Raising a lower bound with cutting planes, one fixed square at a time: 4 electrons in 3 orbitals of the molecule CC(=N)N with its N4–C2–N3–H8 dihedral at 80°

The molecule C₂H₆N₂ (SMILES CC(=N)N, with its heavy atoms numbered from the left), turned about its C2–N3 bond so that the dihedral N4–C2–N3–H8 is 80° (from 2°). Bond lengths in Å: C2–N3 1.26. We keep 4 electrons in 3 delocalized RHF/cc-pVDZ orbitals, named by their main parts, and freeze the other 28. Filled in the mean field: 1 = [sp(C2) − sp(N3)] − sp(N3), 2 = [sp(C2) − sp(N3)] + sp(N3). Empty: 3 = π*(C2–N3).

Let a_p and b_p remove an up and a down electron from orbital p, and E_pq = a_p†a_q + b_p†b_q. Then H = Σ h_pq E_pq + ½ Σ (pq|rs) (E_pq E_rs − δ_qr E_ps) is defined by these rounded integrals, with h_pq = h_qp and (pq|rs) = (qp|rs) = (rs|pq). Any others are set to zero. That can drop small repulsion integrals, apart from their mean field, which we add to h. With that and the rounding, this H is only a model of the active space. Energies are in millihartree.
h11 = −2118, h22 = −2004, h33 = −1259, h12 = 30, h13 = 237, h23 = 65
(11|11) = 608, (11|22) = 542, (11|33) = 435, (22|22) = 615, (22|33) = 411, (33|33) = 528
(12|12) = 47, (13|13) = 92, (23|23) = 13
(11|12) = −13, (11|13) = −97, (11|23) = −15, (22|12) = −17, (22|13) = −73, (22|23) = −27, (33|12) = 12, (33|13) = 42, (33|23) = 8
(12|13) = 9, (12|23) = −6, (13|23) = 16

E₀ is the lowest energy of this finite-basis H for N↑ = 2 up and N↓ = 2 down electrons. Write u_p = a_p†a_p and d_p = b_p†b_p for the occupations. ⟨H⟩ is linear in the moments, the expectation values of normal-ordered products, which make up the reduced density matrices (RDMs). As H is real, we can take the state to be real, so that a product and its adjoint have the same moment. We also average every state over exchanging up and down, so that ⟨d1⟩ = ⟨u1⟩ and so on. Minimizing ⟨H⟩ over all values of the moments that meet a chosen set of necessary conditions is a semidefinite program, and gives a lower bound (the variational 2-RDM method, or bootstrap).

The N-representability conditions that we impose are:
- Sum rules: ⟨(N↑ − 2)X⟩ = ⟨(N↓ − 2)X⟩ = 0, where X is 1, a_p†a_q or b_p†b_q.
- Box bounds: a product of occupations has a moment between 0 and 1, and any other moment is within ±0.5.
- ⟨A†A⟩ ≥ 0 for each single operator A that is a product of one or two creators or annihilators.
- The square O†O has ⟨O†O⟩ ≥ 0 for every real combination O of the operators in a chosen basis, so that their moment matrix ⟨A†B⟩ is positive semidefinite. It has a block for each way of changing N↑ and N↓, up to exchanging them: a†a (with b†b and 1), a†b, aa, ba, a†a†, a†b†, a and a†. Complete blocks give the P (pair), Q (hole pair) and G (particle–hole) conditions. With only two holes, Q alone would already be exact.

This H is small enough to diagonalize, so we do that first. To make a trial state, we take the main kets of the exact lowest state, and optimize and round their amplitudes. This trial state, which we don't normalize, gives an upper bound. In its kets, pq creates the singlet pair a_p†b_q† + a_q†b_p†, and pp creates a_p†b_p†.
ψ = 500|11 22⟩ − 41|22 33⟩ + 10|13 22⟩ + 9|12 33⟩ − 6|11 33⟩ + 4|11 23⟩
Its energy is U ≈ −4955.341, and its correlation energy, counted from its first ket, is 8.3. The orbitals hold 1.99, 2.00 and 0.02 electrons, each rounded separately. By the gap we mean U minus the lower bound, and by a gain or loss a rise or fall of the lower bound. We also solve with complete blocks beforehand, and use that bound and E₀ to judge our progress and decide when to stop.

We start with the operators that come nearest to annihilating ψ, those whose ⟨A†A⟩ in ψ is under 0.7 times its average over all states with this number and spin:
Block a†a: a1†a2, a1†a3, a2†a1, a2†a3, u3, b1†b2, b1†b3, b2†b1, b2†b3, d3
Block a†b: all but a3†b1 and a3†b2
Block aa: a3a1, a3a2
Block ba: b3a1, b3a2, b1a3, b2a3, b3a3
Block a†b†: all but a3†b3†
Block a: a3
Block a†: a1†, a2†
The bound is then −5086.0.

Instead of enlarging the basis, we now add cutting planes: single conditions ⟨O†O⟩ ≥ 0, in which O has up to 4 terms with fixed coefficients. The most violated cut on a few operators is the lowest eigenvector of their moment matrix at the minimizer. We also try 1 − θ times that matrix plus θ times the trial state's, which favours an O that nearly annihilates ψ. The eigenvectors are scaled and rounded to integers.

If the square averages to −v at the minimizer and to s in ψ, then moving the minimizer a fraction v/(v + s) of the way to ψ satisfies the cut. So its gain has the ceiling gap × v/(v + s). At each step we search all the operators, in the basis or not, for small sets that give a violated cut, and shortlist up to ten by cheap estimates that use ψ. We make their cuts for θ = 0, 0.5, 0.8 and 0.95, and discard any that the minimizer satisfies. We try the rest by solving again, and keep the best. Those that we show or work through are picked afterwards: the winner, and a random sample that favours cuts from the same set. Choices are made before rounding, and ties or very near ties are broken arbitrarily. Gains, losses and computed bounds follow from the rounded gaps, so a very small gain or loss shows as zero. Moments, matrix entries, weights and other diagnostics are each rounded from unrounded values, so they can disagree in the last digits, or show as zero when small. Numbers are computed in floating point unless they are called proved. Proved bounds are rounded outwards, and the windows between them come from the printed numbers, as do percentages. By the minimizer we mean the optimal moments, taken near their analytic centre if they aren't unique.

The dual solution is a certificate: it writes ⟨H⟩ as the bound plus nonnegative terms, such as weighted squares. A term's slack is its value in ψ, so the slacks add up to the gap and show where the bound, or ψ, falls short. In a tight certificate, an operator's square can therefore have a large weight only if the operator nearly annihilates ψ. A certificate's split into squares isn't unique, so squares that we quote in different places can come from different splits.

Step 1. The gap is 130.7. We try 33 cuts, and show 8.
Slack in each block or other part of the certificate, leaving out any that rounds to zero: box bounds 124, single operators 3, a†a 1, a†b 1, ba 1, a†b† 1.
Terms with most slack, taking at most one from each block: 184(0.5 + ⟨a1†b1†b3a3⟩) has 77; 64(0.5 + ⟨a1†b2†b3a3⟩) has 31.
The minimizer has ⟨a1†b1†b3a3⟩ = −0.5 (−0.08 in ψ; coefficient 184 in ⟨H⟩, counting every term with this moment). For A = a1†a3 and B = b3†b1,
⟨A†A⟩ = ⟨u3⟩ − ⟨u1u3⟩ = 0
⟨A†B⟩ = ⟨a1†b1†b3a3⟩ = −0.5, ⟨B†B⟩ = ⟨u1⟩ − ⟨u1u3⟩ = 1
In ψ, these entries are 0.0074; −0.0813, 0.992.
θ | O | ⟨O†O⟩ | in ψ | ceiling | gain
0 | 2A + B | −1.0 | 0.70 | 77 | 46.0
0.5 | 3A + B | −2.0 | 0.57 | 102 | 61.4
0.8 | 5A + B | −4.0 | 0.36 | 120 | 73.6
0.95 | 9A + B | −8.0 | 0.13 | 129 | 72.9
0.8 | 4 a1†a3 + 3 a2†a3 + b3†b1 + b3†b2 | −12 | 1.2 | 119 | 53.5
0.95 | 18 b1†b3 + 2 a3†a1 + a3†a2 | −49 | 0.9 | 128 | 93.7
0.5 | 2 b1†b3 + 2 b2†b3 + a3†a1 + a3†a2 | −6.0 | 1.5 | 105 | 42.0
0.5 | 3 b3a3 + b1a1 | −2.0 | 0.57 | 102 | 61.4
We keep the square of 18 b1†b3 + 2 a3†a1 + a3†a2. To see why b1†b3 and a3†a1 go together, note that b1†b3|22 33⟩ = a3†a1|11 22⟩. These kets have amplitudes −41 and 500 in ψ, so they cancel in b1†b3 + 0.082 a3†a1. Its square averages to 0.00072 in ψ, against 0.0074 for b1†b3 alone.

Step 2. The gap is 37.0. We try 21 cuts, and show 7.
Terms with most slack: 26(0.5 + ⟨a2†b2†b3a3⟩) has 13; 18(0.5 − ⟨a1†b2†b3a3⟩) has 9.
The minimizer has ⟨a1†b2†b3a3⟩ = 0.5 (−0.02 in ψ; coefficient 64 in ⟨H⟩) and ⟨a2†b2†b3a3⟩ = −0.5 (−0.01 in ψ; coefficient 26 in ⟨H⟩). For A = b2†b3, B = a3†a1 and C = a3†a2,
⟨A†A⟩ = ⟨u3⟩ − ⟨u2u3⟩ = 0.000
⟨A†B⟩ = ⟨a1†b2†b3a3⟩ = 0.5, ⟨B†B⟩ = ⟨u1⟩ − ⟨u1u3⟩ = 0.96
⟨A†C⟩ = ⟨a2†b2†b3a3⟩ = −0.5, ⟨B†C⟩ = ⟨a1†a2⟩ − ⟨u3a1†a2⟩ = 0, ⟨C†C⟩ = ⟨u2⟩ − ⟨u2u3⟩ = 0.96
In ψ, these entries are 0.0005; −0.018, 0.99; −0.012, 0, 0.99.
θ | O | ⟨O†O⟩ | in ψ | ceiling | gain
0 | 3A − B + C | −4.1 | 2.0 | 24.9 | 12.9
0.5 | 4A − B + C | −6.1 | 2.0 | 27.9 | 14.2
0.8 | 8A − B + C | −14 | 2.1 | 32 | 16.2
0.95 | 21A + C | −20 | 0.7 | 36 | 12.4
0.95 | 21 a2†a3 + b3†b2 | −20 | 0.7 | 36 | 12.4
0.5 | 2 b1†b3 − 2 b2†b3 + a3†a1 − a3†a2 | −5.9 | 1.8 | 28.4 | 13.1
0.95 | 18 a2†b2† − 5 a1†b2† − 5 a2†b1† + a3†b3† | −27 | 0.9 | 36 | 19.6
We keep the square of 18 a2†b2† − 5 a1†b2† − 5 a2†b1† + a3†b3†. Since a2†b1† puts an electron into the nearly full orbital 2, it nearly annihilates ψ, and its square averages to only 0.0003 there.

Step 3. The gap is 17.42. We try 24 cuts, and show 8.
Slack by part: box bounds 12.1, single operators 0.4, a†a 0.2, cuts 2.6, a†b 0.7, a†b† 1.4.
Terms with most slack: 19(0.5 + ⟨a1†b1†b3a3⟩) has 8.1; 3.9(0.5 − ⟨a1†b2†b3a3⟩) has 2.0.
The minimizer has ⟨a1†b1†b3a3⟩ = −0.5 (−0.08 in ψ; coefficient 184 in ⟨H⟩). For A = a1†b3 and B = a3†b1,
⟨A†A⟩ = ⟨u3⟩ − ⟨u1d3⟩ = 0.00
⟨A†B⟩ = −⟨a1†b1†b3a3⟩ = 0.5, ⟨B†B⟩ = ⟨u1⟩ − ⟨u1d3⟩ = 0.92
In ψ, these entries are 0.007; 0.0813, 0.99.
θ | O | ⟨O†O⟩ | in ψ | ceiling | gain
0 | 2A − B | −1.1 | 0.69 | 10.7 | 5.37
0.5 | 3A − B | −2.1 | 0.57 | 13.7 | 7.63
0.8 | 5A − B | −4.1 | 0.35 | 16.0 | 9.43
0.95 | 9A − B | −8.1 | 0.09 | 17.2 | 10.64
0.8 | 4 a1†b3 − 3 a2†b1 − a3†b1 | −6.1 | 0.42 | 16.3 | 4.20
0.8 | 5 b3a3 + b1a1 | −4.1 | 0.37 | 16.0 | 9.43
0.5 | 2 a1†b1† − 2 a1†b2† − 2 a2†b1† + a3†b3† | −5.1 | 0.82 | 15.0 | 2.55
0 | 2 a1†b1† + a3†b3† | −1.1 | 0.69 | 10.7 | 5.37
We keep the square of 9 a1†b3 − a3†b1. Note that a1†b3|22 33⟩ = −a3†b1|11 22⟩. These kets have amplitudes −41 and 500 in ψ, so they cancel in a1†b3 − 0.082 a3†b1. Its square averages to 0.00032 in ψ, against 0.0070 for a1†b3 alone.

Step 4. The gap is 6.78. We try 40 cuts, and show 7.
Terms with most slack: the square of b1†b3 + 0.11 a3†a1 + 0.06 a3†a2 with weight 706 has 1.9; the square of a1†b1† + 0.53 a2†b2† − 0.47 a1†b3† − 0.47 a3†b1† + … with weight 155 has 0.9.
The minimizer has ⟨u1a2†a3⟩ = 0.5 (0.01 in ψ; coefficient −96 in ⟨H⟩) and ⟨d1a2†a3⟩ = 0.5 (0.01 in ψ; coefficient −60 in ⟨H⟩). For A = a2†a3, B = b2†b3 and C = u1,
⟨A†A⟩ = ⟨u3⟩ − ⟨u2u3⟩ = 0
⟨A†B⟩ = ⟨a2†b3†b2a3⟩ = 0, ⟨B†B⟩ = ⟨u3⟩ − ⟨u2u3⟩ = 0
⟨A†C⟩ = ⟨u1a2†a3⟩ = 0.5, ⟨B†C⟩ = ⟨d1a2†a3⟩ = 0.5, ⟨C†C⟩ = ⟨u1⟩ = 1
In ψ, these entries are 0.001; 0.00, 0.00; 0.007, 0.008, 0.993.
θ | O | ⟨O†O⟩ | in ψ | ceiling | gain
0 | 3A + 3B − 2C | −8.0 | 3.8 | 4.6 | 1.33
0.5 | 2A + 2B − C | −3.0 | 0.94 | 5.2 | 1.50
0.8 | 4A + 4B − C | −7.0 | 0.89 | 6.0 | 1.75
0.95 | 12A + 12B − C | −23 | 0.8 | 6.6 | 1.91
0.5 | 4 b2†b3 − u1 | −3.0 | 0.94 | 5.2 | 1.50
0.95 | 12 a2†a3 + 12 b2†b3 − u2 | −23 | 0.8 | 6.6 | 1.91
0.95 | 23 a3†b2† + a3†b3† | −22 | 0.7 | 6.6 | 1.91
We keep the square of 12 a2†a3 + 12 b2†b3 − u1. Since b2†b3 puts an electron into the nearly full orbital 2, it nearly annihilates ψ, and its square averages to only 0.0005 there.

Step 5. The gap is 4.87. We try 15 cuts, and show 8.
Terms with most slack: the square of b1†b3 + 0.11 a3†a1 + 0.06 a3†a2 with weight 706 has 1.9; the square of a1†b1† + 0.52 a2†b2† − 0.47 a1†b3† − 0.47 a3†b1† + … with weight 157 has 0.9; the square of a2†b2† − 0.28 a1†b2† − 0.28 a2†b1† + 0.06 a3†b3† with weight 234 has 0.7.
The minimizer has ⟨u3d3⟩ = 0 (0.007 in ψ) and ⟨a2†b2†b3a3⟩ = −0.043 (−0.012 in ψ; coefficient 26 in ⟨H⟩). For A = b3a3, B = b1a1 and C = b2a2,
⟨A†A⟩ = ⟨u3d3⟩ = 0
⟨A†B⟩ = ⟨a1†b1†b3a3⟩ = −0.0556, ⟨B†B⟩ = ⟨u1d1⟩ = 1
⟨A†C⟩ = ⟨a2†b2†b3a3⟩ = −0.0432, ⟨B†C⟩ = ⟨a1†b1†b2a2⟩ = 0, ⟨C†C⟩ = ⟨u2d2⟩ = 1
In ψ, these entries are 0.0075; −0.0813, 0.99; −0.012, 0.00, 1.00.
θ | O | ⟨O†O⟩ | in ψ | ceiling | gain
0 | 17A + B + C | −1.4 | 1.0 | 2.84 | 1.04
0.5 | 27A + 2B + C | −3.3 | 1.0 | 3.7 | 1.61
0.8 | 38A + 3B + C | −6.0 | 1.3 | 4.0 | 1.13
0.95 | 40A + 3B + C | −6.8 | 1.4 | 4.0 | 1.22
0.5 | 13 a1†b3 − a3†b1 | −0.44 | 0.059 | 4.3 | 0.47
0.95 | 12 b3a3 + b1a1 | −0.33 | 0.11 | 3.7 | 0.38
0 | 10 a1†b1† + 8 a2†b2† + a3†b3† | −0.80 | 0.007 | 4.8 | 1.31
0.5 | 13 a1†b1† + a3†b3† | −0.44 | 0.004 | 4.8 | 0.47
We keep the square of 27 b3a3 + 2 b1a1 + b2a2. Note that b3a3|22 33⟩ = b1a1|11 22⟩. These kets have amplitudes −41 and 500 in ψ, so they cancel in b3a3 + 0.082 b1a1. Its square averages to 0.00079 in ψ, against 0.0075 for b3a3 alone.

Step 6. The gap is 3.26. We try 17 cuts, and show 7.
The minimizer has ⟨u1⟩ = 1 (0.993 in ψ). For A = a1†b1†, B = a1†b2† and C = a3†b3†,
⟨A†A⟩ = 1 − 2⟨u1⟩ + ⟨u1d1⟩ = 0
⟨A†B⟩ = −⟨a1†a2⟩ + ⟨d1a1†a2⟩ = 0, ⟨B†B⟩ = 1 − ⟨u1⟩ − ⟨u2⟩ + ⟨u1d2⟩ = 0
⟨A†C⟩ = ⟨a1†b1†b3a3⟩ = −0.0556, ⟨B†C⟩ = ⟨a1†b2†b3a3⟩ = −0.0278, ⟨C†C⟩ = 1 − 2⟨u3⟩ + ⟨u3d3⟩ = 1
In ψ, these entries are 0.006668; 0.001464, 0.00032; −0.08131, −0.01785, 0.9916.
θ | O | ⟨O†O⟩ | in ψ | ceiling | gain
0 | 12A + 6B + C | −0.67 | 0.008 | 3.2 | 1.65
0.5 | 11A + 6B + C | −0.56 | <0.001 | 3.3 | 1.92
0.8 | 11A + 7B + C | −0.61 | 0.001 | 3.3 | 1.83
0.5 | 11 a1†b3 + 6 a2†b3 − a3†b1 | −0.56 | 0.072 | 2.89 | 1.36
0 | 30 a1†b3 − 2 a3†b1 − a3†b2 | −3.3 | 0.42 | 2.89 | 1.24
0 | 30 b3a3 + 2 b1a1 + b2a1 | −3.3 | 0.84 | 2.60 | 1.16
0.5 | 11 a1†b1† + 6 a2†b1† + a3†b3† | −0.56 | <0.001 | 3.3 | 1.92
We keep the square of 11 a1†b1† + 6 a1†b2† + a3†b3†. Note that a1†b1†|22 33⟩ = a3†b3†|11 22⟩. These kets have amplitudes −41 and 500 in ψ, so they cancel in a1†b1† + 0.082 a3†b3†. Its square averages to 0 in ψ, against 0.0067 for a1†b1† alone.

Step 7. The gap is 1.340. We try 17 cuts, and show 7.
Slack by part: a†a 0.02, cuts 1.06, a†b 0.05, a†b† 0.21.
The minimizer has ⟨a2†b2†b3a3⟩ = −0.05 (−0.01 in ψ; coefficient 26 in ⟨H⟩) and ⟨a1†b1†b3a3⟩ = −0.110 (−0.081 in ψ; coefficient 184 in ⟨H⟩). For A = a2†b2†, B = a1†b1† and C = a3†b3†,
⟨A†A⟩ = 1 − 2⟨u2⟩ + ⟨u2d2⟩ = 0.000
⟨A†B⟩ = ⟨a1†b1†b2a2⟩ = −0.0008, ⟨B†B⟩ = 1 − 2⟨u1⟩ + ⟨u1d1⟩ = 0.011
⟨A†C⟩ = ⟨a2†b2†b3a3⟩ = −0.053, ⟨B†C⟩ = ⟨a1†b1†b3a3⟩ = −0.110, ⟨C†C⟩ = 1 − 2⟨u3⟩ + ⟨u3d3⟩ = 0.985
In ψ, these entries are 0.0001; 0.0010, 0.0067; −0.012, −0.081, 0.99.
θ | O | ⟨O†O⟩ | in ψ | ceiling | gain
0 | 6A + 5B + C | −0.52 | 0.27 | 0.88 | 0.425
0.5 | 8A + 7B + C | −1.0 | 0.11 | 1.21 | 0.642
0.8 | 9A + 8B + C | −1.1 | 0.06 | 1.27 | 0.716
0.95 | 11A + 10B + C | −1.5 | <0.01 | 1.34 | 0.831
0.95 | 40 a2†b3 − a3†b1 − a3†b2 | −3.2 | 0.35 | 1.21 | 0.384
0 | 16 a2†b3 − a3†b2 | −0.41 | 0.73 | 0.48 | 0.194
0.8 | 25 a2†b2† + 16 a2†b1† + a3†b3† | −2.7 | 0.17 | 1.26 | 0.512
We keep the square of 11 a2†b2† + 10 a1†b1† + a3†b3†.

Step 8. The gap is 0.509. We try 17 cuts, and show 6.
Slack by part: a†a 0.01, cuts 0.42, a†b 0.03, a†b† 0.05.
The minimizer has ⟨u1⟩ = 0.997 (0.993 in ψ). For A = a1†b1† and B = a3†b3†,
⟨A†A⟩ = 1 − 2⟨u1⟩ + ⟨u1d1⟩ = 0.0025
⟨A†B⟩ = ⟨a1†b1†b3a3⟩ = −0.0678, ⟨B†B⟩ = 1 − 2⟨u3⟩ + ⟨u3d3⟩ = 1.00
In ψ, these entries are 0.006668; −0.08131, 0.9916.
θ | O | ⟨O†O⟩ | in ψ | ceiling | gain
0 | 13A + B | −0.34 | 0.004 | 0.50 | 0.348
0.8 | 12A + B | −0.27 | <0.001 | 0.51 | 0.415
0.5 | 13 a1†b3 − 7 a2†b3 − a3†b1 | −0.53 | 0.026 | 0.49 | 0.375
0 | 13 a1†b3 − a3†b1 | −0.30 | 0.059 | 0.43 | 0.252
0.5 | 11 a1†b1† + 6 a2†b3† + a3†b3† | −0.43 | 0.002 | 0.51 | 0.141
0.95 | 12 a1†b1† + 7 a3†b2† + a3†b3† | −0.54 | 0.002 | 0.51 | 0.152
We keep the square of 12 a1†b1† + a3†b3†.

Step 9. The gap is 0.094. We try 20 cuts, and show 8.
Slack by part: a†a 0.001, cuts 0.086, a†b 0.002, a†b† 0.005.
The minimizer has ⟨a1†b1†b3a3⟩ = −0.107 (−0.081 in ψ; coefficient 184 in ⟨H⟩) and ⟨u1d1⟩ = 0.986 (0.992 in ψ). For A = a1†b1†, B = a2†b3† and C = a3†b3†,
⟨A†A⟩ = 1 − 2⟨u1⟩ + ⟨u1d1⟩ = 0.0109
⟨A†B⟩ = ⟨a1†b1†b3a2⟩ = 0.0008, ⟨B†B⟩ = 1 − ⟨u2⟩ − ⟨u3⟩ + ⟨u2d3⟩ = 0.0001
⟨A†C⟩ = ⟨a1†b1†b3a3⟩ = −0.107, ⟨B†C⟩ = −⟨a2†a3⟩ + ⟨d3a2†a3⟩ = −0.027, ⟨C†C⟩ = 1 − 2⟨u3⟩ + ⟨u3d3⟩ = 0.99
In ψ, these entries are 0.006668; 0.0006505, 0.000063; −0.08131, −0.00793, 0.9916.
θ | O | ⟨O†O⟩ | in ψ | ceiling | gain
0 | 7A + 7B + C | −0.27 | 0.14 | 0.062 | 0.030
0.5 | 8A + 8B + C | −0.35 | 0.078 | 0.077 | 0.044
0.8 | 11B + 10A + C | −0.47 | 0.008 | 0.092 | 0.078
0.95 | 12B + 11A + C | −0.47 | <0.001 | 0.094 | 0.070
0.95 | 27 a2†b1 − 9 a1†b3 + a3†b1 | −0.86 | 0.14 | 0.081 | 0.056
0.8 | 9 a1†b1† + 7 a2†b3† + 7 a3†b2† + a3†b3† | −0.59 | 0.022 | 0.091 | 0.079
0 | 31 a2†b3† + a3†b3† | −0.61 | 0.56 | 0.049 | 0.039
0.5 | 40 a3†b2† + a3†b3† | −1.1 | 0.46 | 0.066 | 0.052
We keep the square of 9 a1†b1† + 7 a2†b3† + 7 a3†b2† + a3†b3†.

With 9 cuts, the bound is −4955.356 and the gap is 0.015. We stop here, because the gap meets our target of 0.053. We did try 15 more cuts, which would have gained up to 0.004, but we leave them out. These are the cuts' weights in the final certificate, and what each is now worth:
step | gain when added | weight now | loss if removed now
1 | 93.7 | 0 | 0.000
2 | 19.6 | 0 | 0.000
3 | 10.64 | 0.049 | 0.002
4 | 1.91 | 0 | 0.000
5 | 1.61 | 0 | 0.000
6 | 1.92 | 5.3 | 3.09
7 | 0.831 | 1.2 | 1.210
8 | 0.415 | 1.6 | 0.411
9 | 0.079 | 0.14 | 0.079
Putting the cuts' terms into the basis instead (7 more operators), so that the solver can choose the coefficients, leaves a gap of 0.002.

Completing every block, which gives all of P, Q and G, would leave a gap of 0.002. Adding the T1 and T2 conditions as well, ⟨O†O + OO†⟩ ≥ 0 for every cubic O, would leave 0.002.

For a proof in whole numbers, we take the conditions that we chose, and leave out operators or split blocks wherever that loses little. We then search for whole numbers near their sum-of-squares certificate for 400⟨H⟩, by lattice reduction and simulated annealing, having found nothing good enough for 100⟨H⟩. Each Gram matrix Z below is given by its lower triangle. It is positive semidefinite, since in Gaussian elimination every pivot is positive, and so Σ Z_AB ⟨A†B⟩ ≥ 0.

a3†b3: 115037
a2†b3: −54133 25748
a1†b3: −16353 7636 2351
a2†b2: −2407 1139 321 219
Pivots: 115037, 275, 14, 140

a1†b2†: 361104
a2†b1†: 18800 309894
a2†b2†: −22776 −4860 274362
a1†b3†: 13989 4470 −1222 129761
a3†b1†: 2730 22542 −3578 36800 128288
a3†b2†: −75647 −4479 28072 12800 3200 111422
a1†b1†: −82606 −82608 −33230 −47412 −47435 18 67248
Pivots: 361104, 308915, 272882, 129173, 116339, 91661, 26

Single squares, with |O|² = O†O: 22|9 a1†b3 − a3†b1|² + 658|12 a1†b1† + a3†b3†|² + 2133|11 a1†b1† + 6 a1†b2† + a3†b3†|² + 473|11 a2†b2† + 10 a1†b1† + a3†b3†|² + 57|9 a1†b1† + 7 a2†b3† + 7 a3†b2† + a3†b3†|²
Sum rules: (N↑ − 2)(−26187 + 176000 u1 − 6400 a1†a2 − 107200 a1†a3 + 220000 u2 − 38400 a2†a3 + 98400 u3 − 228810 d1 + 28072 b1†b2 + 34494 b1†b3 − 85376 d2 − 97062 b2†b3 + 322916 d3)
Subtract the averages of all these from 400⟨H⟩. For example, these coefficients of 400⟨H⟩ split as follows:
⟨a1†a3⟩: 379200 = 340988 (a†b†) + 38212 (sum rules)
⟨a2†a3⟩: 104000 = 2278 (a†b) − 1596 (single squares) − 129206 (a†b†) + 232524 (sum rules)
⟨u1a2†a3⟩: −38400 = −38400 (sum rules)
⟨d1a1†a3⟩: −155200 = −189694 (a†b†) + 34494 (sum rules)
⟨d1a2†a3⟩: −24000 = 73062 (a†b†) − 97062 (sum rules)
⟨u2a1†a3⟩: −107200 = −107200 (sum rules)
⟨d2a1†a3⟩: −116800 = −151294 (a†b†) + 34494 (sum rules)
⟨a1†b1†b3a3⟩: 73600 = 73600 (single squares)
⟨a1†b2†b3a3⟩: 25600 = 25596 (single squares) + 4 (remainder)
⟨d2a2†a3⟩: −43200 = −2278 (a†b) + 56144 (a†b†) − 97062 (sum rules) − 4 (remainder)
The remainder is −1982143 − 4⟨d2a2†a3⟩ + 4⟨a1†b2†b3a3⟩ − 6⟨a2†b2†b3a3⟩, which by the box bounds is at least −1982150.
So E₀ ≥ −1982150/400. The computed bound was −4955.356, so this shorter proof gives up 0.019.

With the trial state, we have proved −4955.375 ≤ E₀ ≤ −4955.341, a window of 0.034, or 0.41% of ψ's correlation energy. Our earlier diagonalization gave E₀ ≈ −4955.344, so the lower bound is off by 0.031 and the upper by 0.003.